Completing the square for H₄³⁺ as a piece of the face-centred cubic lattice

Nuclei 1–4, each of charge 1, are fixed at (0,0,0), (0,1,1), (1,1,2) and (2,2,2), in units of 1.2/√2. An electron in ℝ³, at distances r₁, …, r₄ from them, has H = −½Δ − 1/r₁ − 1/r₂ − 1/r₃ − 1/r₄ in atomic units. We bound its ground energy E from below by an inequality that holds point by point.

Bounds are rounded outwards (lower ones down, upper ones up), and the proved floor on W also leaves a small margin. Gaps, and the percentages of them closed, come from the printed numbers.

For any real vector field F, ‖∇ψ + Fψ‖² ≥ 0 shows that E is at least the infimum of W = V + ½div F − ½|F|², V being H's potential. With unit vectors uᵢ pointing away from the nuclei, div uᵢ = 2/rᵢ. So F = u₁ + u₂ + u₃ + u₄ cancels V exactly, but reaches |F| = 4 far away and proves only E ≥ −8.

The point group C₂ makes the sites within {1,4} and {2,3} equivalent. The distances are
site | to 1 | to 2 | to 3 | to 4
1 | 0 | 1.2 | 2.08 | 2.94
2 | 1.2 | 0 | 1.2 | 2.08

Keep those cusps but let F = Σ fᵢuᵢ weaken with tᵢ = rᵢ/(rᵢ + 1.5). Then V + ½div F = Σ [(fᵢ − Zᵢ)/rᵢ + ½uᵢ·∇fᵢ], Zᵢ being the charges. Tuning the coefficients, and then searching among round ones nearby, gives
f₁ = 1 − 0.5t₁ − 3t₁² + 2t₁t₂,
f₂ = 1 − 2t₂ − 3t₂² + 1.5t₂t₁ + 2.5t₂t₃ + 1.5t₂t₄,
and the others by symmetry. Far away every t is 1, so Σ fᵢ = 2×(−0.5) + 2×1.5 = 2 and W = −2. At some nearer points, in floating point, with W from the two rounded columns before it:
point | all tᵢ | all fᵢ | V + ½div F | ½F² | W
centroid | 0.50 0.31 0.31 0.50 | 0.31 0.80 0.80 0.31 | −2.470 | 0.174 | −2.644
midway 1–2 | 0.29 0.29 0.51 0.62 | 0.78 0.94 0.25 0.17 | −2.059 | 0.146 | −2.205
midway 2–3 | 0.51 0.29 0.29 0.51 | 0.24 0.83 0.83 0.24 | −2.473 | 0.017 | −2.490
midway 1–3 | 0.41 0.29 0.41 0.57 | 0.53 0.90 0.57 0.21 | −2.303 | 0.432 | −2.735
midway 1–4 | 0.49 0.36 0.36 0.49 | 0.38 0.75 0.75 0.38 | −2.238 | 0.560 | −2.798
At a nucleus W stays finite, but can depend on the direction of approach: −1.72 ± 0.28 at 1 and −2.36 ± 0.18 at 2. The lowest value that a search finds is −2.860, at the distances 1.4, 0.92, 1.5, 1.9 from the nuclei. Points prove nothing between them, so interval arithmetic covers space, up to symmetry, with about 70000 boxes, and proves W ≥ −2.87 in all of them and beyond. Hence E ≥ −2.87.

W is concave in the coefficients, so tuning them is a convex problem. The proved floors below come from unrounded coefficients, tuned with a penalty on their size and a margin far away to spare boxes; the last column is the optimum without those, on sample points and uncertified. If ten million boxes give no proof, the penalty is raised, and the table counts only the last try. Gaps are measured from the top of −2.6744 ≤ E ≤ −2.6713, which 12 Sturmian shells give in 1.5 s.
terms in fᵢ | coefficients | E ≥ | gap/(−E) | boxes | time | optimum
tᵢ | 2 | −4.2 | 57% | 3000 | 0.2 s | −4.18
up to tᵢ² | 4 | −3.53 | 32% | 10000 | 0.4 s | −3.49
up to tᵢ⁴ | 8 | −3.16 | 18% | 80000 | 0.7 s | −3.13
up to tᵢ², tᵢtⱼ | 10 | −2.83 | 5.9% | 100000 | 1.5 s | −2.81
up to tᵢ³, tᵢtⱼ | 12 | −2.764 | 3.5% | 800000 | 4.6 s | −2.760
up to tᵢ⁴, tᵢtⱼ, tᵢ²tⱼ, tᵢtⱼ² | 26 | −2.711 | 1.5% | 1000000 | 7.4 s | −2.709

From the optimum −3.49, two more powers of tᵢ close 44% of the gap, and the products tᵢtⱼ instead close 83%. Leaving out one product and its symmetric partners lowers the optimum −2.81 to −2.95 for t₁t₂ (1.2 apart), −2.90 for t₂t₃ (1.2 apart) and −2.84 for t₁t₃ (2.08 apart), but widens the fourth row's optimal gap by under a fifth for t₁t₄ (2.94 apart).